Quantum free energy of a quartic–sextic well at T = 1/2

With ħ and Boltzmann's constant 1, H = p²/2 + V on the whole line, and V = (1/2)x⁶ + 2x⁴ − x². Bound F = −T ln Z, where Z = tr e^(−H/T).

Bounds are rounded outwards (lower ones down, upper ones up), and the gaps between them come from the printed numbers, unless stated otherwise.

Take a Gaussian state centred at 0 with variances 2/9 in x and 6/5 in p. By Wick, ⟨x⁶⟩ = 40/243, ⟨x⁴⟩ = 4/27 and ⟨x²⟩ = 2/9, so ⟨H⟩ = 3/5 + 20/243 + 8/27 − 2/9 = 919/1215. The variances' product is (n + ½)² = 4/15, and that Bose occupation n gives the entropy S = (n + 1)ln(n + 1) − n ln n ≈ 0.0839. Any state has ⟨H⟩ − TS ≥ F (Gibbs–Bogoliubov), so F ≤ 0.7145.

Oscillator states |n⟩ of frequency 7/3 have ⟨H⟩ ≈ 0.098397n³ + 0.69862n² + 1.4859n + 0.71836, whose lowest values are 0.718, 3.001, 7.272, 14.120, 24.137. By Peierls's inequality their Boltzmann factors sum to at most Z, so all those with n ≤ 39 together give F ≤ 0.7132.

From below, V = (21/25)x² − 48/125 + P with P = ((1/2)x² + 12/5)(x² − 2/5)² ≥ 0. Dropping P lowers every level, and leaves a harmonic well with floor −48/125 and ω² = 42/25. The floor plus T ln(2 sinh(ω/2T)), about −0.38400 + 0.60918, gives F ≥ 0.2251.

Golden–Thompson, tr e^(A+B) ≤ tr e^A e^B, puts F above its classical value: Z ≤ √(T/2π) ∫e^(−V/T). The first factor is 0.2821, and interval arithmetic puts the integral at most 1.828, so F ≥ 0.3311. Keeping ω²x²/2 with the kinetic energy, for ω = 5/3, Mehler's kernel gives Z ≤ √(ω/(2π sinh(ω/T))) ∫exp((κx² − V)/T) with κ = ω²/2 − Tω tanh(ω/2T) ≈ 0.6130. The first factor is 0.13766, and with κ unrounded the integral is at most 2.5206, so F ≥ 0.5292.

Jensen's inequality for paths about their centroid (Feynman–Hibbs) smears V with variance 1/(12T) = 1/6 into (1/2)x⁶ + (13/4)x⁴ + (13/8)x² + 5/144. The same formula then bounds Z from below, with an integral of at least 0.7480, so F ≤ 0.7780. Binding paths to their centroid with frequency ω = 7/3 (Feynman–Kleinert) cuts the variance to v = (T/ω²)(u coth u − 1) ≈ 0.126517, where u = ω/2T, and adds T ln(sinh u/u) − ω²v/2 ≈ 0.04731. The potential is then about 0.5x⁶ + 2.949x⁴ + 0.8784x² + 0.03202. Unrounded, it gives an integral of at least 0.8736, so F ≤ 0.7004.

Another split, picked for its gap in a larger basis, is V = (149/25)x² − 576/125 + P with P = ((1/2)x² + 16/5)(x² − 6/5)². Now keep P, and let Π project on the harmonic well's lowest states. The levels of ΠHΠ bound F from above. Replacing P by the smaller PΠ(ΠPΠ)⁻¹ΠP (Bazley–Fox) bounds it from below, and changes only finitely many harmonic levels, so the rest sum exactly. Gaps are relative to the estimated mean energy above V's minimum, Δ ≈ 0.826.
states | F ≥ | F ≤ | gap/Δ | time
2 | 0.593 | 0.860 | 32% | <0.01 s
4 | 0.661 | 0.675 | 1.7% | <0.01 s
6 | 0.6661 | 0.6699 | 0.46% | <0.01 s
8 | 0.66633 | 0.66705 | 0.087% | <0.01 s
12 | 0.666531 | 0.666567 | 0.0044% | <0.01 s
16 | 0.6665364 | 0.6665373 | 0.00011% | <0.01 s
With 8 states the first levels lie in [0.6745, 0.6752], [2.727, 2.731], [5.80, 5.82], [9.46, 9.53], [13.60, 13.87]. With the first split, 12 states would leave an unrounded gap of 1.2% of Δ.

These are the bounds on F over a range of temperatures, with each simple method's parameters chosen anew.
T | harmonic: F ≥ | classical: F ≥ | Mehler: F ≥ | 16 states | Gaussian: F ≤ | Peierls: F ≤ | Hibbs: F ≤ | Kleinert: F ≤
2 | −0.887 | −0.271 | −0.152 | [−0.067, −0.066] | 0.097 | 0.047 | −0.055 | −0.059
1 | −0.008 | 0.287 | 0.441 | [0.548, 0.549] | 0.625 | 0.615 | 0.585 | 0.568
1/2 | 0.225 | 0.331 | 0.529 | [0.666, 0.667] | 0.715 | 0.714 | 0.778 | 0.701
1/4 | 0.262 | 0.237 | 0.487 | [0.674, 0.675] | 0.719 | 0.719 | 1.264 | 0.717
1/8 | 0.264 | 0.132 | 0.425 | [0.674, 0.675] | 0.719 | 0.719 | 4.703 | 0.718